Effective mass along ∇x from the ground state's density, in a tetragonal lattice with space group P4₂/m

In the infinite continuum, H = −∇² + (∇²√ρ)/√ρ has ground state √ρ, where

ρ = 1 + 0.25 C₁ + 0.35 C₂ + 0.35 C₃
C₁ = cos x + cos y
C₂ = cos x cos z − cos y cos z
C₃ = sin x sin y cos z

The coordinates are the phases of the reciprocal basis vectors, in which ∇² = ∂x² + ∂y² + 0.75∂z². For small k along ∇x the lowest band is φ|k|². Bound φ = m/m*, which is also a mean-field condensate's superfluid fraction at this density.

Bounds are rounded outwards (lower ones down, upper ones up). Percentages come from the printed numbers.

For periodic u, the state √ρ exp(iκ(x + u)) has energy κ²J, where J = ⟨ρ|∇(x + u)|²⟩ is a mean over the cell. The best u is exact to order κ², so φ = min J. Subdividing the cell proves 0.27 ≤ ρ ≤ 1.73, so φ ≥ 0.27. By Cauchy–Schwarz, any conserved current also gives a lower bound. A uniform one gives φ ≥ 1/⟨1/ρ⟩ ≥ 0.83, and straight streamlines (Leggett) the mean of each line's harmonic mean, φ ≥ 0.91. At fixed x, ρ averages to 1 + 0.25 cos x, so the best u(x) gives the harmonic mean of that, φ ≤ 0.969.

Any u has a residual r = ∇·ρ∇(x + u), and correcting it would lower J by exactly ⟨r (−∇·ρ∇)⁻¹ r⟩. Replacing ρ there by its extremes puts the minimum between J − R/0.27 and J − R/1.73, where R = ⟨r (−∇²)⁻¹ r⟩. These 33 waves are needed, with −∇²f = tf:

wave | t | mean square
f₁ = sin x | 1 | 1/2
f₂ = sin x cos z | 1.75 | 1/4
f₃ = sin(x + y) cos z | 2.75 | 1/4
f₄ = sin(x − y) cos z | 2.75 | 1/4
f₅ = sin y | 1 | 1/2
f₆ = sin y cos z | 1.75 | 1/4
f₇ = sin(x + y) | 2 | 1/2
f₈ = sin(x − y) | 2 | 1/2
f₉ = sin 2x | 4 | 1/2
f₁₀ = sin x cos 2z | 4 | 1/4
f₁₁ = sin 2y | 4 | 1/2
f₁₂ = sin y cos 2z | 4 | 1/4
f₁₃ = sin 2x cos z | 4.75 | 1/4
f₁₄ = sin(2x + y) | 5 | 1/2
f₁₅ = sin(2x − y) | 5 | 1/2
f₁₆ = sin(x + 2y) | 5 | 1/2
f₁₇ = sin(x + y) cos 2z | 5 | 1/4
f₁₈ = sin(x − y) cos 2z | 5 | 1/4
f₁₉ = sin(x − 2y) | 5 | 1/2
f₂₀ = sin(2x + y) cos z | 5.75 | 1/4
f₂₁ = sin(2x − y) cos z | 5.75 | 1/4
f₂₂ = sin(x + 2y) cos z | 5.75 | 1/4
f₂₃ = sin(x − 2y) cos z | 5.75 | 1/4
f₂₄ = sin 2x cos 2z | 7 | 1/4
f₂₅ = sin 2y cos 2z | 7 | 1/4
f₂₆ = sin(2x + 2y) | 8 | 1/2
f₂₇ = sin(2x + y) cos 2z | 8 | 1/4
f₂₈ = sin(2x − y) cos 2z | 8 | 1/4
f₂₉ = sin(2x − 2y) | 8 | 1/2
f₃₀ = sin(x + 2y) cos 2z | 8 | 1/4
f₃₁ = sin(x − 2y) cos 2z | 8 | 1/4
f₃₂ = sin(2x + 2y) cos 2z | 11 | 1/4
f₃₃ = sin(2x − 2y) cos 2z | 11 | 1/4

∇x·∇C₁ = −f₁, ∇x·∇C₂ = −f₂ and ∇x·∇C₃ = 0.5 f₃ − 0.5 f₄. So u = 0 has r = −0.25 f₁ − 0.35 f₂ + 0.175 f₃ − 0.175 f₄ and R = 0.25²×(1/2)/1 + 0.35²×(1/4)/1.75 + 0.175²×(1/4)/2.75 + 0.175²×(1/4)/2.75 ≈ 0.05432, giving 0.798 ≤ φ ≤ 0.969, which gains nothing from below. Next vary u in f₁, f₂, f₃ and f₄.

−∇·(C₁∇f₁) = (1/2) f₇ + (1/2) f₈ + f₉
−∇·(C₂∇f₁) = −(1/2) f₃ − (1/2) f₄ + f₁₃
−∇·(C₃∇f₁) = −(1/2) f₂₀ + (1/2) f₂₁
−∇·(C₁∇f₂) = (7/8) f₃ + (7/8) f₄ + (11/8) f₁₃
−∇·(C₂∇f₂) = −(1/4) f₇ − (1/4) f₈ + (1/2) f₉ − (5/8) f₁₇ − (5/8) f₁₈ + (7/8) f₂₄
−∇·(C₃∇f₂) = (3/8) f₁₂ − (1/4) f₁₄ + (1/4) f₁₅ − (7/16) f₂₇ + (7/16) f₂₈
−∇·(C₁∇f₃) = (7/8) f₂ + (7/8) f₆ + (15/8) f₂₀ + (15/8) f₂₂
−∇·(C₂∇f₃) = −(1/4) f₁ + (1/4) f₅ − (5/8) f₁₀ + (5/8) f₁₂ + (3/4) f₁₄ − (3/4) f₁₆ + (9/8) f₂₇ − (9/8) f₃₀
−∇·(C₃∇f₃) = (1/4) f₉ + (1/4) f₁₁ + (7/16) f₂₄ + (7/16) f₂₅ − (1/2) f₂₆ − (11/16) f₃₂
−∇·(C₁∇f₄) = (7/8) f₂ − (7/8) f₆ + (15/8) f₂₁ + (15/8) f₂₃
−∇·(C₂∇f₄) = −(1/4) f₁ − (1/4) f₅ − (5/8) f₁₀ − (5/8) f₁₂ + (3/4) f₁₅ − (3/4) f₁₉ + (9/8) f₂₈ − (9/8) f₃₁
−∇·(C₃∇f₄) = −(1/4) f₉ + (1/4) f₁₁ − (7/16) f₂₄ + (7/16) f₂₅ + (1/2) f₂₉ + (11/16) f₃₃

With coefficients c₁, c₂, c₃ and c₄, J = 1 + 0.25 c₁ + 0.175 c₂ − 0.0875 c₃ + 0.0875 c₄ + 0.5 c₁² − 0.0875 c₁c₃ − 0.0875 c₁c₄ + 0.4375 c₂² + 0.109375 c₂c₃ + 0.109375 c₂c₄ + 0.6875 c₃² + 0.6875 c₄². Near its minimum, u = −0.25 f₁ − 0.2 f₂ + 0.06 f₃ − 0.06 f₄ has J ≈ 0.9457 and
r = 0.01 f₃ − 0.01 f₄ − 0.0105 f₅ − 0.02625 f₆ + 0.01375 f₇ + 0.01375 f₈ + 0.087 f₉ + 0.15625 f₁₃ − 0.03325 f₁₄ + 0.03325 f₁₅ + 0.01575 f₁₆ − 0.04375 f₁₇ − 0.04375 f₁₈ − 0.01575 f₁₉ − 0.071875 f₂₀ + 0.071875 f₂₁ − 0.028125 f₂₂ + 0.028125 f₂₃ + 0.042875 f₂₄ + 0.0105 f₂₆ − 0.05425 f₂₇ + 0.05425 f₂₈ + 0.0105 f₂₉ + 0.023625 f₃₀ − 0.023625 f₃₁ + 0.0144375 f₃₂ + 0.0144375 f₃₃.
Then R ≈ 0.00379 (its largest parts being 34% from f₁₃, 25% from f₉ and 5.9% from f₂₀), so 0.931 ≤ φ ≤ 0.944. The best u has the symmetry of ∇x·∇ρ, and all such waves up to a cutoff give:

symmetrized waves in u | J ≤ | φ ≥ | φ ≤ | width/(1 − φ) | time
8 with t ≤ 2.75 | 0.946 | 0.932 | 0.944 | 20% | 1 ms
20 with t ≤ 5 | 0.9426 | 0.9380 | 0.9419 | 6.6% | 1 ms
46 with t ≤ 10 | 0.94132 | 0.94056 | 0.94121 | 1.1% | 2 ms
102 with t ≤ 17 | 0.941099 | 0.940981 | 0.941080 | 0.17% | 3 ms
226 with t ≤ 30 | 0.9410592 | 0.9410526 | 0.9410582 | 0.0095% | 6 ms
502 with t ≤ 52.75 | 0.94105678 | 0.94105646 | 0.94105673 | 0.00046% | 20 ms

So 1.06263519 ≤ m*/m ≤ 1.06263550. Second order in ρ − 1 gives 1 − 0.05432, which is provably too high, by about 7.8% of 1 − φ. Along ∇z, φ lies in [0.9672, 0.9673], so that direction is lighter.

Changing the modulation gives:

ρ | second order | certified φ
1 + 0.125 C₁ + 0.175 C₂ + 0.175 C₃ | 0.9864 | [0.9861, 0.9862]
1 + 0.35 C₂ + 0.35 C₃ | 0.9769 | [0.9756, 0.9757]
1 + 0.25 C₁ + 0.35 C₃ | 0.9632 | [0.9614, 0.9615]
1 + 0.25 C₁ + 0.35 C₂ | 0.9513 | [0.9478, 0.9479]